Magnetization steps of spins 1/2 on a 13-site fragment of the face-centred cubic lattice

All 13 sites have spin s = 1/2. H = Σ J Sᵢ·Sⱼ over 18 bonds:
J = 1 on 1–4, 2–4, 3–6, 3–7, 4–7, 4–8, 5–8, 5–9, 6–7, 6–10, 7–10, 7–11, 8–9, 8–12, 8–13, 9–13, 10–11, 12–13
Bound the lowest energy E(S) of each total spin. With M the total Sᶻ, which M are provably the ground state's in H − hM?

Bounds on E(S) are rounded outwards (lower ones down, upper ones up), and the largest ε is rounded up. Gaps, steps and percentages come from the printed numbers.

The polarized state has E(13/2) = 18×0.25 = 4.5. A magnon Σ uᵢS⁻ᵢ lowers this by ε if εuᵢ = Σⱼ J sⱼ(uᵢ − uⱼ). Here Σⱼ J sⱼ is 0.5 on {1,2}, 1 on {3,5,11,12}, 2 on {4}, 1.5 on {6,9,10,13} and 2.5 on {7,8}, which leads to ε(ε − 1/2)(ε − 3/2)²(ε² − 3ε + 1/4)(ε² − 3ε + 7/4)²(ε³ − (11/2)ε² + (31/4)ε − 13/8) = 0. The largest ε is the top root of ε³ − (11/2)ε² + (31/4)ε − 13/8, just under 3.302. Magnons are bosons whose hard cores and SᶻSᶻ repulsion (J > 0) only raise the energy, so E(13/2 − k) ≥ 4.5 − 3.302k, and ε is the saturation field.

For S = 9/2, split H − (53/18)M into solvable pieces, whose minima add up to a lower bound. S(A) sums the spins on the sites A, and a ⊗ b → c gives the sizes of two spins and of their sum. M′ is a piece's own M:
  S₃·S₆ − M′ is least at 1/2 ⊗ 1/2 → 0: −3/4 − 1×0 = −3/4; likewise S₅·S₉, S₁₀·S₁₁ and S₁₂·S₁₃
  (1/3) S₆·S₁₀ − (1/3)M′ is least at 1/2 ⊗ 1/2 → 0: (1/3)×(−3/4) − (1/3)×0 = −1/4; likewise S₉·S₁₃
  S₄·S(1,2) − (3/2)M′ is least at 1/2 ⊗ 1 → 1/2: −1 − (3/2)×(1/2) = −7/4
  (11/18) S₄·S(7,8) is least at 1/2 ⊗ 1 → 1/2: (11/18)×(−1) = −11/18
  (13/36) S₇·S(3,4,11) − (13/18)M′ is least at 1/2 ⊗ 3/2 → 1: (13/36)×(−5/4) − (13/18)×1 = −169/144; likewise S₈·S(4,5,12)
  (11/36) S₇·S(3,6,11) − (11/18)M′ is least at 1/2 ⊗ 3/2 → 1: (11/36)×(−5/4) − (11/18)×1 = −143/144; likewise S₇·S(3,10,11), S₈·S(5,9,12) and S₈·S(5,12,13)
  (1/36) S₇·S(3,4,6,10,11) is least at 1/2 ⊗ 5/2 → 2: (1/36)×(−7/4) = −7/144; likewise S₈·S(4,5,9,12,13)
  (1/3) S(6,7,10)² − M′ is least at spin 1/2: (1/3)×(3/4) − 1×(1/2) = −1/4; likewise S(8,9,13)²
Bonds in several pieces get their full J: 13/36 + 2×11/36 + 1/36 = 1 on 3–7; 11/18 + 13/36 + 1/36 = 1 on 4–7; 2/3 + 11/36 + 1/36 = 1 on 6–7; 2/3 + 1/3 = 1 on 6–10 (and bonds equivalent by symmetry). The pieces' fields total 3/2 on 1, 2; 1 + 13/18 + 2×11/18 = 53/18 on 3, 5, 7, 8, 11, 12; 3/2 + 2×13/18 = 53/18 on 4; 2×1 + 11/18 + 1/3 = 53/18 on 6, 9, 10, 13. The field missing on single spins costs at most 2×(13/9)×(1/2) = 13/9. Subtract the squares' s(s+1) terms, 3/2. The sum is −4×3/4 − 2×1/4 − 7/4 − 11/18 − 2×169/144 − 4×143/144 − 2×7/144 − 2×1/4 − 13/9 − 3/2 = −283/18, so at M = S, E(S) ≥ −283/18 + (53/18)S.

A moment bound minimizes ⟨H⟩ requiring only ⟨O†O⟩ ≥ 0 for spin polynomials O of a given degree (at degree 3, scalars and vectors on connected sites), and that S² acts as S(S+1) in the moments used. From degree 2 it also uses two facts about a sector's lowest state: ⟨[H, Sᵢ·Sⱼ×Sₖ]⟩ = 0, and ⟨[O, [H, O]]⟩ ≥ 0 for O = Σ c Sᵢ·Sⱼ. At S = 9/2 the sizes are 20 (<0.1 s), 318 (0.3 s) and 677 (0.9 s) moments. Certified bounds on E(S), with the pieces retuned for each S:
S | multiplets | magnons ≥ | pieces ≥ | degree 1 ≥ | degree 2 ≥ | degree 3 ≥ | trial ≤
11/2 | 12 | 1.198 | 0.857 | −4.848 | 1.198 | 1.198 | 1.199
9/2 | 65 | −2.104 | −2.473 | −6.210 | −1.582 | −1.571 | −1.570
7/2 | 208 | −5.406 | −4.414 | −7.244 | −3.004 | −2.906 | −2.875
5/2 | 429 | −8.708 | −5.778 | −7.982 | −4.269 | −4.170 | −4.161
3/2 | 572 | −12.010 | −6.000 | −8.464 | −5.081 | −5.053 | −5.049
1/2 | 429 | −15.312 | −6.000 | −8.734 | −5.233 | −5.194 | −5.193

Relative to the spectrum's width, about 4.5 + 5.193 = 9.693, the worst gaps to the trial energies are 104% for magnons (at S = 1/2), 17% for pieces (at S = 5/2), 62% for degree 1 (at S = 11/2), 1.3% for degree 2 (at S = 7/2) and 0.32% for degree 3 (at S = 7/2).

M = S is lowest wherever its trial energy − hS is below the lower bound − hS′ of every other spin S′. That proves these steps below saturation:
  M = 1/2 between h = 0 and −5.053 + 5.193 = 0.14
  M = 3/2 between h = −5.049 + 5.194 = 0.145 and −4.17 + 5.049 = 0.879
  M = 5/2 between h = −4.161 + 5.053 = 0.892 and −2.906 + 4.161 = 1.255
  M = 7/2 between h = −2.875 + 4.17 = 1.295 and −1.571 + 2.875 = 1.304
  M = 9/2 between h = −1.57 + 2.906 = 1.336 and 1.198 + 1.57 = 2.768
  M = 11/2 between h = 1.199 + 1.571 = 2.77 and 4.5 − 1.199 = 3.301
The widest of these, at 9/13 of the full M, spans 43% of the saturation field.